A relativistic kinetic energy with a quadratic-plus-quartic potential on the line

(a) A particle on the line has H = √(p² + M²) + V with M = 0 and V = x⁴ + 4x² (ħ = c = 1). Enclose its lowest energy E₀.
(b) As in (a), with V = 4x⁴ + 4x².
(c) As in (a), with V = 9x⁴ + 4x².

Bounds are rounded outwards (lower ones down, upper ones up). Gaps and percentages come from the rounded numbers as printed.

(a) As e^(−t|p|) preserves positivity, Barta's |p| ≥ (|p|φ)/φ holds for φ > 0. On the Poisson kernel b(b² + x²)^(−1), |p| acts as −∂/∂b. Take x > 0, since all terms are even.

φ = (4/9 + x²)^(−1) gives |p| ≥ (2/3 − 3x²/2)/(4/9 + x²). With U = V + (2/3 − 3x²/2)/(4/9 + x²),
  (9x² + 4)(U − 4/3) = 9x⁶ + 40x⁴ − 19x²/2 + 2/3 = (1083/32)(x² − 8/57)² + 9x⁶ + 197x⁴/32 ≥ 0
so E₀ ≥ 4/3 > 1.333.

Upper bound. The state ψ = e^(−a²x²/2) has ⟨H⟩ = a/√π + 3/(4a⁴) + 2/a². That is least near a = 2.03, and a = 2 gives E₀ ≤ 2/√π + 3/64 + 1/2 = 35/64 + 2/√π < 1.676.

So 1.333 ≤ E₀ ≤ 1.676, a gap of 21% of the height above M + min V (1.67). Numerically (uncertified) E₀ ≈ 1.6708. On the same scale the lower bound misses it by 20%, and the upper by 0.31%.

(b) φ = (4/9 + x²)^(−1) gives |p| ≥ (2/3 − 3x²/2)/(4/9 + x²). With U = V + (2/3 − 3x²/2)/(4/9 + x²),
  (9x² + 4)(U − 11/8) = 36x⁶ + 52x⁴ − 79x²/8 + 1/2 = (6241/128)(x² − 8/79)² + 36x⁶ + 415x⁴/128 ≥ 0
so E₀ ≥ 11/8 = 1.375.

Upper bound. The state ψ = e^(−a²x²/2) has ⟨H⟩ = a/√π + 3/a⁴ + 2/a². That is least near a = 2.24, and a = 7/3 gives E₀ ≤ 7/(3√π) + 243/2401 + 18/49 < 1.785.

So 1.375 ≤ E₀ ≤ 1.785, a gap of 23% of the height above M + min V (1.78). Numerically (uncertified) E₀ ≈ 1.7803. On the same scale the lower bound misses it by 23%, and the upper by 0.26%.

(c) φ = (9/25 + x²)^(−1) gives |p| ≥ (3/5 − 5x²/3)/(9/25 + x²). With U = V + (3/5 − 5x²/3)/(9/25 + x²),
  (25x² + 9)(U − 17/12) = 225x⁶ + 181x⁴ − 493x²/12 + 9/4 = (x² − 1/10)²(225x² + 225) + x⁴ + 5x²/3 ≥ 0
so E₀ ≥ 17/12 > 1.416.

Upper bound. The state ψ = e^(−a²x²/2) has ⟨H⟩ = a/√π + 27/(4a⁴) + 2/a². That is least near a = 2.46, and a = 5/2 gives E₀ ≤ 5/(2√π) + 108/625 + 8/25 < 1.904.

So 1.416 ≤ E₀ ≤ 1.904, a gap of 26% of the height above M + min V (1.90). Numerically (uncertified) E₀ ≈ 1.9012. On the same scale the lower bound misses it by 26%, and the upper by 0.15%.